Ground-state bootstrap of a Kerr oscillator with two-photon driving

A bosonic mode a has, with no cut-off on the number of quanta,
  H = a†²a² − 2a†a − (a†² + a²) + 0.25(a†³a + a†a³).
Bound its lowest eigenvalue E₀ on both sides.

Bounds, including derived ones, are rounded outwards (lower ones down, upper ones up). Widths and growth factors come from the printed numbers, and keep two significant digits.

Means are taken in a ground state, averaged over a → −a and complex conjugation, so they are real. The equation of motion is
  [a, H] = 0.75a†²a + 2a†a² + 0.25a³ − 2a† − 2a
For y(m, n) = ⟨a†ᵐaⁿ⟩, stationarity is the recursion
  0.25(m − 3n) y(m + 2, n) + 2(m − n) y(m + 1, n + 1) + 0.25(3m − n) y(m, n + 2) − 0.25n(3n − 11) y(m + 1, n − 1) + (m − n)(m + n − 3) y(m, n) + 0.25m(3m − 11) y(m − 1, n + 1) − 0.25n(n − 6)(n − 1) y(m, n − 2) + 0.25m(m − 6)(m − 1) y(m − 2, n) = 0
Some of its first cases, as ⟨[O, H]⟩ = 0, are
  O = a²: 0.5⟨a⁴⟩ + 4⟨a†a³⟩ + 1.5⟨a†²a²⟩ − 2⟨a²⟩ − 2.5⟨a†a⟩ − 2 = 0
  O = a†a³: 4⟨a†²a⁴⟩ + 2⟨a†³a³⟩ + 2⟨a⁴⟩ + 2⟨a†a³⟩ − 1.5⟨a†²a²⟩ − 4.5⟨a†a⟩ = 0
  O = a⁴: ⟨a⁶⟩ + 8⟨a†a⁵⟩ + 3⟨a†²a⁴⟩ + 4⟨a⁴⟩ + ⟨a†a³⟩ − 6⟨a²⟩ = 0
  O = a†a⁵: 0.5⟨a†a⁷⟩ + 8⟨a†²a⁶⟩ + 3.5⟨a†³a⁵⟩ + 2⟨a⁶⟩ + 12⟨a†a⁵⟩ + 5⟨a†²a⁴⟩ − 5⟨a†a³⟩ = 0
No operator lowers the ground energy, so ⟨O†[H, O]⟩ ≥ 0:
  O = a: −⟨a†a³⟩ − 2⟨a†²a²⟩ + 2⟨a²⟩ + 2⟨a†a⟩ ≥ 0
  O = a†: ⟨a†a³⟩ + 2⟨a†²a²⟩ − 0.5⟨a²⟩ + 2⟨a†a⟩ − 2 ≥ 0
  O = a†a: −⟨a†a³⟩ + 4⟨a²⟩ ≥ 0
  O = a²: −2⟨a†²a⁴⟩ − 4⟨a†³a³⟩ + 2.5⟨a†a³⟩ + 2⟨a†²a²⟩ + 2⟨a²⟩ ≥ 0
  O = a†²: 2⟨a†²a⁴⟩ + 4⟨a†³a³⟩ + 7.5⟨a†a³⟩ + 22⟨a†²a²⟩ + 2⟨a²⟩ + 16⟨a†a⟩ − 4 ≥ 0

For a short certificate, H equals −3.3 + v†Gv, where the positive pivots of G's Gaussian elimination show that it is a sum of squares:
  v = (a², a†a, a†², 1), G = [0.3659, 0.3208, 0, −0.962; 0.3208, 0.619, −0.0708, −1.3397; 0, −0.0708, 0.0151, 0.1036; −0.962, −1.3397, 0.1036, 3.2698], pivots ≈ 0.37, 0.34, 2.6×10⁻⁴, 0.011
So E₀ ≥ −3.3.

By themselves, squares O†O with O above degree 2 add nothing, since their leading terms can't cancel. They count in the rows that impose both ⟨O†O⟩ ≥ 0 and ⟨O†[H, O]⟩ ≥ 0. The table has the least and greatest ⟨H⟩ that the constraints allow, for all O up to a degree, from exactly checked semidefinite duals. The width between them is relative to 0.450, the best upper bound's gain over the best coherent state, whose energy is about −2.667.

constraints | free moments | lower | upper | width | seconds
squares only | 5 | −3.287 | none | — | 0.02
both, degree 2 | 6 | −3.287 | −0.995 | 5.1 | 0.04
both, degree 3 | 8 | −3.231 | −2.901 | 0.73 | 0.06
both, degree 4 | 10 | −3.117111570 | −3.091 | 0.058 | 0.08
both, degree 5 | 12 | −3.117111569 | −3.1171089 | 5.9×10⁻⁶ | 0.1
both, degree 6 | 14 | −3.117111569 | −3.117111568 | 2.2×10⁻⁹ | 0.2

A trial state with 70 oscillator states gives E₀ ≤ −3.117111568. With constraints left out at degree 5, and a looser tolerance that alone can cost up to 5×10⁻⁹, each bound's distance from the opposite end of the best interval, [−3.117111569, −3.117111568], grows by the factor in brackets:

restriction | lower | upper
O above degree 2 only annihilates | −3.254 (×1.4×10⁸) | −1.019 (×7.9×10⁵)
O above degree 2 has at most one creation operator | −3.117168 (×56000) | −3.085 (×12000)
⟨O†[H, O]⟩ ≥ 0 only to degree 4, stationarity kept | −3.117111570 (×2.0) | −3.099 (×6800)
⟨O†O⟩ only to degree 4 | −3.117111570 (×2.0) | −3.1079 (×3500)

With ⟨H⟩ at most the trial state's energy, the constraints bound other means, beside uncertified values.

mean of | certified at degree 5 | an optimum with squares only
a†a | [1.54678, 1.54679] | 1.70
a†²a² | [1.65635, 1.65636] | 1.60
a†² + a² | [2.37584, 2.37585] | 2.27

The best coherent state, rounded to a = 1.2, gives E₀ ≤ −2.649. On the Fock states |1⟩, |3⟩, |5⟩,
  H = [−2, −0.75√6, 0; −0.75√6, 0, −0.5√5; 0, −0.5√5, 10],
and the vector (1, 0.61, 0.05) gives E₀ ≤ −3.11689. The ratio ⟨a†²a²⟩/⟨a†a⟩² is in [0.6922, 0.6924], so the number distribution is narrower than Poisson's.